Is there a gap in a four-state chain with the moves 03 ↔ 21 and 23 ↔ 32?

Each site of an infinite chain has the states |0⟩, |1⟩, |2⟩, |3⟩, and H = Σhᵢ, where hᵢ acts on 2 consecutive sites as P₁ + P₂ + P₃, with orthogonal projectors on
P₁: |03⟩ − 3|21⟩
P₂: 2|23⟩ − |32⟩
P₃: |33⟩
Bound Δ, the infimum of the positive spectrum over all finite defects and domain walls between zero-energy states.

All bounds are rounded outwards (lower ones down, upper ones up). The percentage after “at least” comes from the printed bounds, and is rounded down.

The moves conserve the counts N(1) − N(2) and N(1) + N(3). Up to period 3, the repeating patterns on which no term acts are 0, 1, 2, 01, 02, 13, 001, 002, 011, 012, 013, 022 and 113.

Upper bounds. H maps a finite defect in such patterns only to other shapes and positions of it, and any positive level among these is at least Δ (z is the Bloch phase per step, tried at ±1). A search of thousands of defects for low levels gave these examples:
- …222 111… and …222 03 111… form a closed class, which stays in place. On it 10H = [[9,−3], [−3,1]]. Here there is 1 zero mode, and the next level is 1.
- …000 33 000… and …000 213 000… form a closed class, which stays in place. On it 10H = [[11,−3], [−3,9]]. Here the lowest level is (10 − √10)/10 ≤ 0.6838.
- …222 3 222… only hops, in steps of 1. On it 5H = 5 − 2z − 2z⁻¹. At z = 1 this is 1/5.

On 3 sites, h₁+h₂ splits the strings on which it acts into connected classes:
003 021 (and 6 more with this spectrum): [[1,−3], [−3,9]]/10, eigenvalues 0, 1
023 032 212: [[8,−4,0], [−4,3,−3], [0,−3,9]]/10, characteristic polynomial x(50x² − 100x + 49), eigenvalues 0, (10 − √2)/10, (10 + √2)/10
033 213: [[11,−3], [−3,9]]/10, characteristic polynomial 10x² − 20x + 9, eigenvalues (10 − √10)/10, (10 + √10)/10
133 (and 2 more with this spectrum): 1
223 232 322: [[4,−2,0], [−2,5,−2], [0,−2,1]]/5, eigenvalues 0, 3/5, 7/5
231 303 321: [[8,0,−4], [0,1,−3], [−4,−3,11]]/10, characteristic polynomial x(50x² − 100x + 41), eigenvalues 0, (10 − 3√2)/10, (10 + 3√2)/10
233 323 332: [[9,−2,0], [−2,5,−2], [0,−2,6]]/5, eigenvalues 3/5, 7/5, 2
333: 2

Lower bounds. Let εₘ be the least nonzero level of m consecutive terms with open ends. Terms more than 1 apart commute, so their products are ≥ 0, and ‖h‖ ≤ 1. Squaring the block and adding its translates, as Knabe did, then gives Δ ≥ (mεₘ − 1)/(m − 1). Gosset and Mozgunov's weights j(m + 1 − j) on the terms give (25/18)(ε₃ − 3/10) at m = 3. A semidefinite program also finds a γ for which H² − γH splits into positive m-term pieces and positive distant products, so Δ ≥ γ.
m | largest matrix | εₘ ≥ | in the class of | Knabe | Gosset–Mozgunov | unknowns in the program | γ | seconds
2 | 3 | 0.5757 | 231 | 0.1514 | 0.1514 | 3 | 0.199999 | 0.05
3 | 6 | 0.4343 | 2223 | 0.151 | 0.186 | – | not run | 0.03
4 | 10 | 0.3527 | 22223 | 0.136 | 0.181 | – | not run | 0.1
5 | 20 | 0.3071 | 222223 | 0.133 | 0.179 | – | not run | 0.3

A short certificate, checked exactly, is M = {h₁,h₂} + ΣᵢΣ_P aᵢ(P) Pᵢ ≥ 0, where h = ΣP:
projector | a₁, a₂ | 1 − Σa
P₁ | 1/3, 7/15 | 1/5
P₂ | 2/5, 2/5 | 1/5
P₃ | 1/2, 3/10 | 1/5
The anticommutators have total weight 1 at distance 1, as in H², and farther terms commute and have products ≥ 0. So the translates of M add up to at most H² − (1/5)H, and Δ ≥ 1/5. On each class of connected states on which a term acts, M is
003 021 (and 2 more with this spectrum): [[7,−21], [−21,63]]/150, eigenvalues 0, 7/15
023 032 212: [[48,−30,18], [−30,23,−24], [18,−24,45]]/150, characteristic polynomial x(7500x² − 5800x + 833), eigenvalues 0, (58 − √865)/150, (58 + √865)/150
030 210 (and 1 more with this spectrum): [[1,−3], [−3,9]]/30, eigenvalues 0, 1/3
033 213: [[16,−12], [−12,9]]/30, eigenvalues 0, 5/6
123 132 (and 1 more with this spectrum): [[8,−4], [−4,2]]/25, eigenvalues 0, 2/5
133: 3/10
223 232 322: [[8,−12,4], [−12,18,−6], [4,−6,2]]/25, eigenvalues 0 (×2), 28/25
231 303 321: [[48,18,−78], [18,7,−30], [−78,−30,129]]/150, characteristic polynomial x(7500x² − 9200x + 41), eigenvalues 0, 0.00447, 1.22
233 323 332: [[111,−44,8], [−44,36,−32], [8,−32,49]]/50, characteristic polynomial 100x³ − 392x² + 327x − 6, eigenvalues 0.0188, 1.17, 2.73
330 (and 1 more with this spectrum): 1/2
333: 14/5

The certificate meets the last defect's level, so Δ = 1/5 exactly. The level ε₅ exceeds Δ by at least 53%.